Moment hierarchy for the spin-1 Heisenberg model on the bilayer kagome lattice, J = (1, 1)

Spins 1 sit on the infinite bilayer kagome lattice. Its 2D cell has six sites (A1 to A6), and A2(0,1) is A2 shifted by (0,1) cells. Each cell's 15 bonds form two symmetry classes:
class 1, J₁ = 1: A1–A2, A1–A2(0,1), A1–A3, A1–A3(−1,1), A2–A3, A2–A3(−1,0), A4–A5, A4–A5(−1,1), A4–A6, A4–A6(0,1), A5–A6, A5–A6(1,0) (in a layer, making separate nets)
class 2, J₂ = 1: A1–A4, A2–A6, A3–A5 (rungs, making dimers)
H = Σ J Sᵢ·Sⱼ counts each bond once, with ħ = 1. Bound the ground-state energy per site, e.

Bounds and proved ranges are rounded outwards (lower ends down, upper ends up), and a tiny safety margin can shift even round values. Gaps and percentages come from the printed numbers.

Let c₁, c₂ be the means of ⟨S·S⟩ over each class. Then e = 2c₁ + 0.5 c₂. Squares give a first bound. Their four-spin terms cancel by S×S = iS, and an unbonded pair is given its extreme S·S.
Let S be A1's spin, and L₁ the sum over A2, A2(0,1), A3, A3(−1,1) and L₂ the spin of A4. For U = −4.61 S − 0.96 L₁ − 0.7 L₂ + iS×(0.85 L₁ + L₂) and V = 4.61 + S·(0.85 L₁ + L₂),
  0 ≤ U†·U + V² = 63.7563 + 22.1707 S·L₁ + 22.494 S·L₂ + 2.3666 L₁² + 4.744 L₁·L₂ + 2.49 L₂².
On average S·L₁ = 4c₁, S·L₂ = c₂, L₁² ≤ 16 + 4c₁, L₁·L₂ ≤ 4 and L₂² = 2, so 98.1492 c₁ + 22.494 c₂ ≥ −125.5779.
Multiplying by 0.02038 gives e ≥ −2.55928 + R, with the remainder R = −0.00029 c₁ + 0.04158 c₂ (rounded away from zero). Since c₁ ≤ 1 and c₂ ≥ −2, R ≥ −0.08345. So e ≥ −2.6428.

Any state bounds e from above. These repeat a unit along the given cell vectors, perhaps with commuting or disjoint gates on top, so that interval arithmetic can evaluate them on the infinite lattice.
optimized unit | repeated by | e ≤
six unentangled spins | (1,0) (0,1) | −1.5 + 10⁻⁶
six spins with 15 commuting gates exp(−iθSᶻSᶻ), one a bond, in local axes | (1,0) (0,1) | −1.7643
one 10-site and one 8-site cluster | (1,0) (1,−3) | −1.7414
one 6-site cluster joined by two 3-site gates | (1,0) (0,1) | −1.8477

The matrix ⟨P†Q⟩ over any list of operators is positive semidefinite in every state. A ground state averaged over symmetries keeps its energy, so entries can be equated under translations and 24 point operations, and many vanish or coincide by spin symmetries and time reversal. Optimizing over the remaining entries, or moments, is a semidefinite program, whose dual certificate is verified in interval arithmetic. The list is centred on A1, with 1 included, and reach is the sum of an operator's sites' distances from the centre, in bonds. For example, with A1, A2, A4 as sites 0 to 2, the matrix's real part, summed over components, includes
P \ Q | S₀ | S₁ | S₂ | iS₀×S₁ | iS₀×S₂
S₀ | 2 | c₁ | c₂ | −c₁ | −c₂
S₁ | c₁ | 2 | ⟨S₁·S₂⟩ | c₁ | 0
S₂ | c₂ | ⟨S₁·S₂⟩ | 2 | 0 | c₂
iS₀×S₁ | −c₁ | c₁ | 0 | 4 − c₁ − ⟨(S₀·S₁)²⟩ | 2⟨S₁·S₂⟩ − Re⟨(S₀·S₁)(S₀·S₂)⟩
iS₀×S₂ | −c₂ | 0 | c₂ | 2⟨S₁·S₂⟩ − Re⟨(S₀·S₁)(S₀·S₂)⟩ | 4 − c₂ − ⟨(S₀·S₂)²⟩

rung | operators added (how many) | moments | e ≥ | relative gap to −1.8477 | uncertified c₁, c₂ | seconds
1 | Sᵢ to reach 1 (6) | 5 | −3.0001 | 62% | −1.00, −2.00 | <0.1
2 | Sᵢ to reach 4 (72) | 59 | −3.0001 | 62% | −1.00, −2.00 | <0.1
3 | Sᵢ·Sⱼ on bonds to reach 4 (29) | 108 | −3.0001 | 62% | −1.00, −2.00 | <0.1
4 | Sᵢ×Sⱼ on bonds to reach 6 (75) | 352 | −2.0811 | 13% | −0.70, −1.37 | 0.4
5 | rank-2 SᵢSⱼ on bonds to reach 4 (29) | 352 | −2.0811 | 13% | −0.70, −1.37 | 0.3
6 | products of spins two steps apart to reach 3 (96) | 967 | −2.0615 | 12% | −0.69, −1.36 | 1
7 | three-spin products to reach 2 (40) | 1292 | −2.0255 | 9.6% | −0.67, −1.38 | 2
8 | Sᵢ·Sⱼ on bonds to reach 12 (355); Sᵢ×Sⱼ on bonds to reach 8 (147); rank-2 SᵢSⱼ on bonds to reach 8 (147); products of spins two steps apart to reach 4 (234); three-spin products to reach 5 (256) | 6638 | −1.9976 | 8.1% | −0.65, −1.38 | 110
Rank 2 is the symmetric traceless part of the tensor product, and pairs two steps apart get all three products. Three-spin products live on connected triples, as Sᵢ(Sⱼ·Sₖ) and Sᵢ·(Sⱼ×Sₖ).

Starting from rung 7's −2.0255, each group of operators is either dropped or extended by one shell, and the extensions' gains were used to choose rung 8:
operators | e ≥ if dropped | next reach (how many) | moments | e ≥ if extended
Sᵢ | −2.0940 | 5 (112) | 1586 | −2.0255
Sᵢ·Sⱼ on bonds | −2.0473 | 5 (61) | 1430 | −2.0250
Sᵢ×Sⱼ on bonds | −2.1052 | 7 (125) | 1648 | −2.0209
rank-2 SᵢSⱼ on bonds | −2.0255 | 5 (61) | 1430 | −2.0255
products of spins two steps apart | −2.0419 | 4 (234) | 2010 | −2.0205
three-spin products | −2.0615 | 3 (104) | 1753 | −2.0087
Dropping Sᵢ×Sⱼ on bonds costs most, 0.0797 or 45% of that rung's gap. Of the extensions that were run, that of three-spin products gains most, 0.0168 or 9.4% of that rung's gap.

Rung 8 raises the −2.6428 worked out above to −1.9976, with a separate certificate that isn't printed. So −1.9976 ≤ e ≤ −1.8477, which is 0.3477 to 0.4976 below the unentangled state's −1.5. Minimizing and maximizing a mean under rung 7 and e ≤ −1.8477 bounds it too.
symmetry-averaged mean | rung 8, uncertified | best trial state | proved range
c₁ | −0.653 | −0.591 | −0.749 to −0.478
c₂ | −1.382 | −1.333 | −1.781 to −0.701 (valid, but the solve stopped short)
S·S on A1–A5 (2 steps) | 0.493 | not run | 0.272 to 0.556 (valid, but the solve stopped short)
S·S on A1–A2(1,0) (2 steps) | 0.233 | not run | −0.556 to 0.968
S·S on A1–A1(1,0) (3 steps) | −0.186 | not run | ≥ −1.311
S·S on A1–A5(−1,0) (3 steps) | −0.224 | not run | −1.109 to 0.675
S·S on A1–A4(1,0) (4 steps) | 0.178 | not run | not run

At other values of J₂, rung 7 and a state with commuting gates, its repeating unit and angles chosen afresh for each row, give these bounds, beside the rung's uncertified means:
J₂ | e ≥ | e ≤ | relative gap | c₁ | c₂ | S·S on A1–A5
0.25 | −1.5873 | −1.3634 | 16% | −0.74 | −0.83 | 0.39
0.5 | −1.7104 | −1.4847 | 15% | −0.72 | −1.11 | 0.47
0.75 | −1.8596 | −1.6190 | 15% | −0.69 | −1.27 | 0.50
1.25 | −2.2036 | −1.9188 | 15% | −0.64 | −1.46 | 0.51
1.5 | −2.3910 | −2.0810 | 15% | −0.62 | −1.53 | 0.50
2 | −2.7865 | −2.4230 | 15% | −0.58 | −1.63 | 0.49